Raising a lower bound with many small moment matrices: 8 electrons in 6 orbitals of CuClH₄²⁻

CuClH₄²⁻, trigonal bipyramidal at the metal. Bond lengths in Å: Cu–H3, Cu–H4, Cu–H5, Cu–H6 1.51. We keep 8 electrons in 6 localized RHF/def2-SVP orbitals, and freeze the other 44. Filled in the mean field: 1 = σ(Cu–H3), 2 = p(Cl), 3 = σ(Cu–H4), 4 = σ(Cu–H6). Empty: 5 = d(Cu) + s(H3) − s(H4) − s(H5) − s(H6), 6 = σ*(Cu–H3).

Let a_p and b_p remove an up and a down electron from orbital p, and E_pq = a_p†a_q + b_p†b_q. Then H = Σ h_pq E_pq + ½ Σ (pq|rs) (E_pq E_rs − δ_qr E_ps) is defined by these rounded integrals, with h_pq = h_qp and (pq|rs) = (qp|rs) = (rs|pq). Any others are set to zero. That can drop small repulsion integrals, apart from their mean field, which we add to h. With that and the rounding, this H is only a model of the active space. Energies are in millihartree.
h11 = −2256, h22 = −1807, h33 = −1989, h44 = −1989, h55 = −1878, h66 = −1234, h12 = 128, h13 = 90, h14 = 90, h15 = 275, h16 = −69, h25 = −142, h26 = 117, h34 = −102, h35 = −72, h36 = 57, h45 = −72, h46 = 57, h56 = 213
(11|11) = 567, (11|22) = 212, (11|33) = 303, (11|44) = 303, (11|55) = 453, (11|66) = 328, (22|22) = 476, (22|33) = 215, (22|44) = 215, (22|55) = 248, (22|66) = 248, (33|33) = 514, (33|44) = 227, (33|55) = 331, (33|66) = 283, (44|44) = 514, (44|55) = 331, (44|66) = 283, (55|55) = 450, (55|66) = 321, (66|66) = 286
(12|12) = 14, (13|13) = 18, (14|14) = 18, (15|15) = 139, (16|16) = 38, (25|25) = 28, (26|26) = 18, (35|35) = 57, (36|36) = 21, (45|45) = 57, (46|46) = 21, (56|56) = 44
(11|13) = −17, (11|14) = −17, (11|15) = −31, (11|16) = −24, (11|23) = 17, (11|24) = 17, (11|25) = 67, (11|26) = −42, (11|34) = 28, (11|35) = 65, (11|36) = −14, (11|45) = 65, (11|46) = −14, (11|56) = −76, (22|12) = −26, (22|13) = −18, (22|14) = −18, (22|15) = −45, (22|16) = 17, (22|25) = −52, (22|26) = 28, (22|56) = −24, (33|12) = −14, (33|13) = −13, (33|14) = −19, (33|15) = −45, (33|16) = 15, (33|25) = 25, (33|26) = −20, (33|35) = −73, (33|36) = −46, (33|45) = 36, (33|56) = 20, (44|12) = −14, (44|13) = −19, (44|14) = −13, (44|15) = −45, (44|16) = 15, (44|25) = 25, (44|26) = −20, (44|35) = 36, (44|45) = −73, (44|46) = −46, (44|56) = 20, (55|12) = −27, (55|13) = −39, (55|14) = −39, (55|15) = −97, (55|16) = 14, (55|25) = 52, (55|26) = −32, (55|34) = 23, (55|35) = 47, (55|36) = −19, (55|45) = 47, (55|46) = −19, (55|56) = −31, (66|15) = −19, (66|25) = 19, (66|26) = −18, (66|35) = 12, (66|45) = 12
(12|13) = 14, (12|14) = 14, (12|15) = 40, (12|16) = −19, (13|14) = 16, (13|15) = 47, (13|16) = −18, (13|35) = −12, (14|15) = 47, (14|16) = −18, (14|45) = −12, (15|16) = −62, (15|25) = −15, (15|34) = −15, (15|35) = −30, (15|45) = −30, (16|56) = 15, (25|26) = −18, (25|35) = 13, (25|45) = 13, (34|35) = 12, (34|45) = 12, (35|36) = 20, (35|56) = −26, (45|46) = 20, (45|56) = −26

E₀ is the lowest energy of this finite-basis H for 8 electrons with total spin 0. ⟨H⟩ is linear in the moments γ_pq = ⟨E_pq⟩ and Γ(pq|rs) = ⟨E_pq E_rs⟩ − δ_qr γ_ps, the spin-free one- and two-electron reduced density matrices (RDMs). As H is real, we can take the state to be real, with γ_pq = γ_qp and Γ(pq|rs) = Γ(rs|pq) = Γ(qp|sr). Minimizing ⟨H⟩ over all values of the moments that meet a chosen set of necessary conditions is a semidefinite program, and gives a lower bound (the variational 2-RDM method, or bootstrap).

Our operators are the excitations E_pq, the triplet excitations M_pq = √6 b_p†a_q, the singlet pairs S_pq = b_q a_p + b_p a_q, the triplet pairs T_pq = √6 a_q a_p, the hole pairs S† and T†, and c_p = √2 a_p and c†. The square roots only clear fractions. Averaging a state over all directions of its spin leaves γ and Γ unchanged, so we always do so, for trial states too. Then γ and Γ determine the averages of our operators' products. Normal ordering gives
⟨M_pq†M_rs⟩ = 3δ_pr γ_qs − Γ(qp|rs) − 2Γ(qs|rp)
⟨S_pq†S_rs⟩ = Γ(pr|qs) + Γ(ps|qr)

The N-representability conditions that we impose are:
- Sum rules, two for the number of electrons and one for the total spin: Σ γ_pp = 8, Σ_r Γ(pq|rr) = 7γ_pq and Σ_r Γ(pr|rq) = −2γ_pq.
- Box bounds: 0 ≤ γ_pp ≤ 2, 0 ≤ Γ(pp|qq) ≤ 4, and any other γ is within ±1 and Γ within ±2.
- ⟨A†A⟩ ≥ 0 for each single operator A above.
- The square O†O has ⟨O†O⟩ ≥ 0 for every real combination O of the operators in a chosen basis, so that their moment matrix ⟨A†B⟩ is positive semidefinite. It has a block for each type of operator, and the constant 1 counts as type E. Complete blocks give the P (S, T), Q (S†, T†) and G (E, M) conditions.

This H is small enough to diagonalize, so we do that first. To make a trial state, we take the main kets of the exact lowest state, and optimize and round their amplitudes. This trial state, which we don't normalize, gives an upper bound. In its kets, pq creates the singlet pair a_p†b_q† + a_q†b_p†, and pp creates a_p†b_p†.
ψ = 200|11 22 33 44⟩ − 41|22 33 44 55⟩ + 17|22 33 44 56⟩ − 12|11 22 33 55⟩ − 12|11 22 44 55⟩ − 12|13 22 44 55⟩ − 12|14 22 33 55⟩ − 7|22 33 44 66⟩ − 4|11 33 44 55⟩ + 3|11 33 44 56⟩ − 3|12 33 44 55⟩ − 2|11 22 33 56⟩ − 2|11 22 33 66⟩ − 2|11 22 44 56⟩ − 2|11 22 44 66⟩ + 2|11 23 44 55⟩ + 2|11 24 33 55⟩ − 2|11 25 33 44⟩ − 2|11 33 44 66⟩ − 2|15 22 33 44⟩ − 2|15 22 33 46⟩ − 2|15 22 36 44⟩ − |16 22 33 45⟩ − |16 22 35 44⟩ + |22 33 55 66⟩ + |22 44 55 66⟩
Its energy is U ≈ −8268.261, and its correlation energy, counted from its first ket, is 57. The orbitals hold 1.88, 2.00, 1.99, 1.99, 0.13 and 0.02 electrons, each rounded separately. By the gap we mean U minus the lower bound, and by a gain or loss a rise or fall of the lower bound. We also solve with complete blocks beforehand, and use that bound and E₀ to judge our progress and decide when to stop.

We start with these operators in the basis:
Complete blocks: S†, T†
The bound is then −8445.6.

Small matrices are cheaper than large ones, so instead of enlarging that basis we now choose small sets of operators of one type, and require each set's own moment matrix to be positive semidefinite. Sets may overlap. A step can start a new set, extend one, or merge two, and its cost is the number of new entries below the diagonal. At each step we look for moves that would rule out the current minimizer, and shortlist them by cheap estimates that use ψ. We try each candidate by solving again, and keep the one that gains most for its cost. Those that we show or work through are picked afterwards: the best of each sort of move, and a random sample of the others. Choices are made before rounding, and ties or very near ties are broken arbitrarily. Gains, losses and computed bounds follow from the rounded gaps, so a very small gain or loss shows as zero. Moments, matrix entries, weights and other diagnostics are each rounded from unrounded values, so they can disagree in the last digits, or show as zero when small. Numbers are computed in floating point unless they are called proved. Proved bounds are rounded outwards, and the windows between them come from the printed numbers, as do percentages. By the minimizer we mean the optimal moments, taken near their analytic centre if they aren't unique.

Steps 1 to 7, showing only what we keep:
step | gap | choice | cost | gain
1 | 177.3 | start {S55, S66} | 1 | 71.5
2 | 105.8 | start {S56, S66} | 1 | 44.1
3 | 61.7 | start {S16, S56} | 1 | 19.3
4 | 42.4 | start {M36, M56} | 1 | 3.2
5 | 39.2 | start {M46, M56} | 1 | 3.8
6 | 35.4 | start {S16, S55} | 1 | 2.5
7 | 32.9 | add M55 to {M36, M56} | 2 | 4.9

The dual solution is a certificate: it writes ⟨H⟩ as the bound plus nonnegative terms, such as weighted squares. A term's slack is its value in ψ, so the slacks add up to the gap and show where the bound, or ψ, falls short. In a tight certificate, an operator's square can therefore have a large weight only if the operator nearly annihilates ψ. A certificate's split into squares isn't unique, so squares that we quote in different places can come from different splits.

Step 8. The gap is 28.04. We try 19 candidates, and show 8.
Terms with most slack, taking at most one from each block: the square of S36† + 0.99 S46† − 0.82 S44† − 0.8 S33† + … with weight 33 has 10; the square of T35† − 0.95 T15† + 0.9 T45† − 0.49 T36† + … with weight 26 has 2.4.
candidate | a violated O | ⟨O†O⟩ | in ψ | cost | gain
merge {M46, M56} and {M36, M55, M56} | M46 + M55 − 0.02 M36 | −0.60 | 0.046 | 2 | 4.25
add M55 to {M46, M56} | M46 + M55 | −0.60 | 0.046 | 2 | 3.39
start {E25, E66} | E25 − 0.6 E66 | −0.055 | 0.010 | 1 | 1.41
start {E35, E56} | E35 − 0.9 E56 | −0.17 | 0.040 | 1 | 1.23
start {M26, M45, M56} | M56 + 0.9 M45 + 0.6 M26 | −0.84 | 0.042 | 3 | 4.24
start {M26, M56} | M26 + 0.8 M56 | −0.30 | 0.007 | 1 | 1.95
start {M35, M45, M56} | M56 + 0.7 M35 + 0.7 M45 | −0.91 | 0.070 | 3 | 3.69
start {M46, M55} | M46 + M55 | −0.60 | 0.046 | 1 | 2.60
We start {M46, M55}.

Step 9. The gap is 25.44. We try 20 candidates, and show 5.
The off-diagonal moments that lower the minimizer's energy most, relative to ψ, are γ56 = −0.08 (−0.04 in ψ; coefficient 426 in ⟨H⟩, counting every term with this moment), Γ(15|22) = 0.14 (−0.03 in ψ; coefficient −90 in ⟨H⟩), Γ(15|33) = 0.14 (−0.03 in ψ; coefficient −90 in ⟨H⟩) and Γ(15|44) = 0.14 (−0.03 in ψ; coefficient −90 in ⟨H⟩).
The minimizer has Γ(66|66) = 0.047 (0.00 in ψ), γ56 = −0.079 (−0.04 in ψ; coefficient 426 in ⟨H⟩), Γ(56|66) = 0.019 (−0.005 in ψ; coefficient 0 in ⟨H⟩), γ55 = 0.16, γ66 = 0.047, Γ(55|66) = 0.02 and Γ(56|65) = 0.01. For O = M66 + 0.5 M65,
⟨O†O⟩ = [3γ66 − 3Γ(66|66)] + 0.25[3γ55 − 2Γ(55|66) − Γ(56|65)] + [3γ56 − 3Γ(56|66)] = 0.000 + 0.108 − 0.294 = −0.186, against 0.033 in ψ.
candidate | a violated O | ⟨O†O⟩ | in ψ | cost | gain
add M25 to {M46, M55} | M25 − 0.9 M55 | −0.40 | 0.043 | 2 | 2.43
start {M16, M55} | M55 − 0.9 M16 | −0.38 | 0.076 | 1 | 0.88
start {M26, M35, M56} | M56 + 0.8 M35 + 0.6 M26 | −0.75 | 0.035 | 3 | 4.07
start {M35, M56} | M35 + M56 | −0.60 | 0.050 | 1 | 1.43
start {M65, M66} | M66 + 0.5 M65 | −0.19 | 0.033 | 1 | 2.24
We start {M65, M66}.

Step 10. The gap is 23.20. We try 19 candidates, and show 5.
The minimizer has Γ(15|65) = −0.038 (0.00 in ψ; coefficient 0 in ⟨H⟩), Γ(16|65) = −0.017 (0.000 in ψ; coefficient 30 in ⟨H⟩), Γ(55|56) = −0.050 (−0.034 in ψ; coefficient −62 in ⟨H⟩), Γ(11|66) = 0.040, Γ(15|66) = −0.014, Γ(16|61) = −0.019, Γ(55|55) = 0.14, Γ(55|66) = 0.03 and Γ(56|65) = 0.02. For O = S16 + 0.9 S56 + 0.5 S55,
⟨O†O⟩ = [Γ(11|66) + Γ(16|61)] + 0.81[Γ(55|66) + Γ(56|65)] + 0.5Γ(55|55) + 1.8[Γ(15|66) + Γ(16|65)] + 2Γ(15|65) + 1.8Γ(55|56) = 0.021 + 0.041 + 0.070 − 0.056 − 0.076 − 0.090 = −0.090, against 0.024 in ψ.
candidate | a violated O | ⟨O†O⟩ | in ψ | cost | gain
merge {S16, S56} and {S16, S55} | S16 + 0.9 S56 + 0.5 S55 | −0.090 | 0.024 | 1 | 1.04
add M26 to {M46, M56} | M26 + 0.9 M56 | −0.41 | 0.009 | 2 | 2.45
add M35 to {M46, M56} | M35 + M56 | −0.76 | 0.050 | 2 | 2.49
start {E35, E45, E56} | E56 − 0.8 E35 − 0.7 E45 | −0.30 | 0.055 | 3 | 3.00
start {M26, M56} | M26 + 0.9 M56 | −0.41 | 0.009 | 1 | 2.37
We start {M26, M56}.

Step 11. The gap is 20.83. We try 19 candidates, and show 6.
Terms with most slack: the square of S46† + 0.97 S36† − 0.71 S44† − 0.63 S33† + … with weight 46 has 8.
The minimizer has Γ(15|56) = −0.09 (0.00 in ψ; coefficient 0 in ⟨H⟩), Γ(16|55) = −0.08 (0.00 in ψ; coefficient 28 in ⟨H⟩), Γ(11|55) = 0.12, Γ(15|51) = −0.04, Γ(55|66) = 0.03 and Γ(56|65) = 0.02. For O = S56 + 0.9 S15,
⟨O†O⟩ = [Γ(55|66) + Γ(56|65)] + 0.81[Γ(11|55) + Γ(15|51)] + 1.8[Γ(15|56) + Γ(16|55)] = 0.050 + 0.065 − 0.306 = −0.191, against 0.048 in ψ.
candidate | a violated O | ⟨O†O⟩ | in ψ | cost | gain
merge {M46, M56} and {M46, M55} | M46 + 0.9 M56 + 0.8 M55 | −0.13 | 0.014 | 1 | 1.27
add M35 to {M46, M56} | M35 + M56 | −0.77 | 0.050 | 2 | 2.51
add M35 to {M26, M56} | M35 + M56 | −0.77 | 0.050 | 2 | 2.44
add S15 to {S56, S66} | S56 + 0.9 S15 | −0.19 | 0.048 | 2 | 1.99
start {E35, E56} | E35 − 0.9 E56 | −0.20 | 0.040 | 1 | 1.56
start {M35, M56} | M35 + M56 | −0.77 | 0.050 | 1 | 2.10
We start {M35, M56}.

Step 12. The gap is 18.73. We try 21 candidates, and show 5.
Slack in each block or other part of the certificate, leaving out any that rounds to zero: M 1.5, S 2.8, S† 12.5, T† 1.9.
Off the diagonal, the energy is lowered most by Γ(15|22) = 0.14 (−0.03 in ψ; coefficient −90 in ⟨H⟩), Γ(15|33) = 0.14 (−0.03 in ψ; coefficient −90 in ⟨H⟩) and γ56 = −0.074 (−0.039 in ψ; coefficient 426 in ⟨H⟩).
candidate | a violated O | ⟨O†O⟩ | in ψ | cost | gain
merge {S55, S66} and {S56, S66} | S66 + 0.9 S56 + 0.6 S55 | −0.11 | 0.061 | 1 | 1.18
merge {S56, S66} and {S16, S56} | S16 − S66 | −0.28 | 0.007 | 1 | 0.56
add M45 to {M46, M56} | M45 + M56 | −0.67 | 0.050 | 2 | 2.54
start {E45, E54, E56} | E45 − 0.8 E56 + 0.1 E54 | −0.18 | 0.031 | 3 | 1.99
start {M45, M56} | M45 + M56 | −0.67 | 0.050 | 1 | 1.86
We start {M45, M56}.

Step 13. The gap is 16.87. We try 21 candidates, and show 7.
candidate | a violated O | ⟨O†O⟩ | in ψ | cost | gain
merge {M36, M55, M56} and {M46, M55} | M46 + 0.9 M56 + 0.8 M55 | −0.15 | 0.014 | 2 | 1.96
merge {S55, S66} and {S56, S66} | S66 + 0.9 S56 + 0.6 S55 | −0.14 | 0.061 | 1 | 1.62
merge {S16, S56} and {S16, S55} | S16 + 0.9 S56 + 0.6 S55 | −0.14 | 0.038 | 1 | 0.60
add M16 to {M65, M66} | M16 + M66 | −0.50 | 0.092 | 2 | 1.01
add S15 to {S56, S66} | S15 + S56 | −0.25 | 0.054 | 2 | 2.19
start {M16, M55} | M16 − 0.9 M55 | −0.38 | 0.076 | 1 | 0.60
start {M16, M66} | M16 + M66 | −0.50 | 0.092 | 1 | 0.68
We merge {S55, S66} and {S56, S66}.

Step 14. The gap is 15.25. We try 19 candidates, and show 6.
candidate | a violated O | ⟨O†O⟩ | in ψ | cost | gain
merge {M46, M56} and {M46, M55} | M46 + M56 + 0.8 M55 | −0.13 | 0.013 | 1 | 1.21
add M56 to {M46, M55} | M46 + M56 + 0.8 M55 | −0.13 | 0.013 | 2 | 1.21
add S15 to {S16, S56} | S15 + S56 | −0.30 | 0.054 | 2 | 1.51
add S15 to {S55, S56, S66} | S15 + S56 | −0.30 | 0.054 | 3 | 2.11
start {M16, M66} | M16 + M66 | −0.56 | 0.092 | 1 | 0.83
start {S16, S66} | S16 − S66 | −0.40 | 0.007 | 1 | 0.95
We merge {M46, M56} and {M46, M55}.

Step 15. The gap is 14.04. We try 18 candidates, and show 7.
Terms with most slack: the square of S15† + 0.82 S33† + 0.82 S44† − 0.29 S16† + … with weight 52 has 6.1.
candidate | a violated O | ⟨O†O⟩ | in ψ | cost | gain
merge {S16, S56} and {S55, S56, S66} | S16 − S66 + 0.1 S55 | −0.40 | 0.003 | 2 | 1.53
add M16 to {M65, M66} | M16 + 0.9 M66 | −0.48 | 0.084 | 2 | 0.98
add M16 to {M46, M55, M56} | M16 − 0.9 M55 | −0.43 | 0.076 | 3 | 1.77
add S15 to {S16, S56} | S15 + S56 | −0.28 | 0.054 | 2 | 1.33
add S66 to {S16, S55} | S16 − S66 | −0.39 | 0.007 | 2 | 1.02
add S15 to {S55, S56, S66} | S15 + S56 | −0.28 | 0.054 | 3 | 1.92
start {S16, S66} | S16 − S66 | −0.39 | 0.007 | 1 | 0.93
We start {S16, S66}.

Step 16. The gap is 13.11. We try 20 candidates, and show 6.
candidate | a violated O | ⟨O†O⟩ | in ψ | cost | gain
merge {S16, S56} and {S16, S55} | S16 + 0.9 S56 + 0.6 S55 | −0.12 | 0.038 | 1 | 0.44
add M15 to {M65, M66} | M66 + 0.5 M65 − 0.2 M15 | −0.019 | 0.044 | 2 | 0.62
add S11 to {S16, S56} | S16 + S56 − 0.1 S11 | −0.050 | 0.0049 | 2 | 1.47
add S55 to {S16, S56} | S16 + 0.9 S56 + 0.6 S55 | −0.12 | 0.038 | 2 | 0.44
add S16 to {S55, S56, S66} | S16 + 0.9 S56 + 0.6 S55 | −0.12 | 0.038 | 3 | 0.60
start {S15, S66} | S66 + 0.9 S15 | −0.25 | 0.033 | 1 | 0.82
We start {S15, S66}.

Step 17. The gap is 12.29. We try 20 candidates, and show 6.
Off the diagonal, the energy is lowered most by Γ(15|22) = 0.07 (−0.03 in ψ; coefficient −90 in ⟨H⟩), Γ(15|33) = 0.07 (−0.03 in ψ; coefficient −90 in ⟨H⟩), Γ(15|44) = 0.07 (−0.03 in ψ; coefficient −90 in ⟨H⟩) and γ56 = −0.057 (−0.039 in ψ; coefficient 426 in ⟨H⟩).
The minimizer has Γ(16|65) = −0.020 (0.000 in ψ; coefficient 30 in ⟨H⟩), Γ(15|66) = −0.019 (0.000 in ψ; coefficient −38 in ⟨H⟩), Γ(11|16) = 0.037 (0.00 in ψ; coefficient −48 in ⟨H⟩), Γ(11|11) = 1.84, Γ(11|66) = 0.037, Γ(15|16) = 0.168, Γ(16|61) = −0.008, Γ(55|66) = 0.032 and Γ(56|65) = 0.023. For O = S16 + S56 − 0.1 S11,
⟨O†O⟩ = [Γ(11|66) + Γ(16|61)] + [Γ(55|66) + Γ(56|65)] + 0.02Γ(11|11) + 2[Γ(15|66) + Γ(16|65)] − 0.4Γ(11|16) − 0.4Γ(15|16) = 0.029 + 0.055 + 0.037 − 0.078 − 0.015 − 0.067 = −0.039, against 0.0049 in ψ.
candidate | a violated O | ⟨O†O⟩ | in ψ | cost | gain
merge {S16, S56} and {S16, S55} | S16 + 0.9 S56 + 0.5 S55 | −0.11 | 0.024 | 1 | 0.55
add M16 to {M46, M55, M56} | M16 − 0.9 M56 − 0.7 M55 | −0.12 | 0.050 | 3 | 1.21
add S11 to {S16, S56} | S16 + S56 − 0.1 S11 | −0.039 | 0.0049 | 2 | 1.12
add S16 to {S55, S56, S66} | S16 + 0.9 S56 + 0.5 S55 | −0.11 | 0.024 | 3 | 0.85
add S44 to {S55, S56, S66} | S56 + 0.8 S66 + 0.6 S55 + 0.1 S44 | −0.051 | 0.050 | 3 | 0.90
start {M26, M66} | M26 − 0.7 M66 | −0.061 | 0.023 | 1 | 0.08
We add S11 to {S16, S56}.

Step 18. The gap is 11.17. We try 25 candidates, and show 5.
candidate | a violated O | ⟨O†O⟩ | in ψ | cost | gain
merge {M36, M55, M56} and {M46, M55, M56} | M55 + 0.9 M36 + 0.9 M46 + 0.9 M56 | −0.044 | 0.025 | 1 | 0.41
merge {M65, M66} and {M26, M56} | M26 − 0.8 M66 + 0.3 M56 | −0.12 | 0.023 | 4 | 0.97
add M56 to {M65, M66} | M66 − 0.9 M56 + 0.5 M65 | −0.058 | 0.053 | 2 | 0.65
start {M31, M33} | M33 − 0.6 M31 | −0.020 | 0.0064 | 1 | 0.24
start {S26, S66} | S26 + S66 | −0.068 | 0.023 | 1 | 0.08
We merge {M36, M55, M56} and {M46, M55, M56}.

Step 19, showing only what we keep:
step | gap | choice | cost | gain
19 | 10.76 | add M56 to {M65, M66} | 2 | 0.72

We stop here to keep the program small. We end with 10 sets and 21 entries, for which the bound is −8278.30 and the gap is 10.04:
set | loss if removed
M26, M56 | 2.65
M35, M56 | 3.56
M45, M56 | 3.56
M36, M46, M55, M56 | 15.37
M56, M65, M66 | 4.13
S16, S55 | 0.63
S55, S56, S66 | 0.00
S16, S66 | 2.82
S15, S66 | 0.57
S11, S16, S56 | 26.9
Merging all the sets of each type would take 51 entries and leave a gap of 7.33.

Completing every block, which gives all of P, Q and G, would leave a gap of 0.936. Adding the T1 and T2 conditions as well, ⟨O†O + OO†⟩ ≥ 0 for every cubic O, would leave 0.352.

The sum-of-squares certificate for the conditions that we chose, rounded to rational numbers and verified in exact arithmetic, proves E₀ ≥ −8278.31. These are some of its main squares:
weight | operator | slack
230 | S13† + 0.14 S15† + 0.1 S14† + 0.08 S35† + … | 0.1
228 | S14† + 0.12 S15† + 0.08 S45† − 0.06 S55† + … | 0.1
218 | S22† − 0.23 S25† + 0.12 S26† − 0.04 S56† + … | 0.1
45 | M66 + 0.45 M65 − 0.27 M56 | 1.3
43 | S16 + 0.96 S56 − 0.08 S11 | 0.2
35 | T15† − 0.44 T16† − 0.09 T25† − 0.08 T35† + … | 0.2
Since S13† puts an electron into the nearly full σ(Cu–H4), it nearly annihilates ψ, and its square averages to only 0.014 there.
To see why S14† and S55† go together, note that S14†|14 22 33 55⟩ = −S55†|11 22 33 44⟩. These kets have amplitudes −12 and 200 in ψ, so they cancel in S14† − 0.06 S55†. Its square averages to 0.00048 in ψ, against 0.014 for S14† alone.
Note that S22†|11 33 44 56⟩ = 2 S56†|11 22 33 44⟩. These kets have amplitudes 3 and 200 in ψ, so they cancel in S22† − 0.03 S56†. Its square averages to 0.0019 in ψ, against 0.0035 for S22† alone.

With the trial state, we have proved −8278.31 ≤ E₀ ≤ −8268.26, a window of 10.05, or 18% of ψ's correlation energy. Our earlier diagonalization gave E₀ ≈ −8268.61, so the lower bound is off by 9.70 and the upper by 0.35.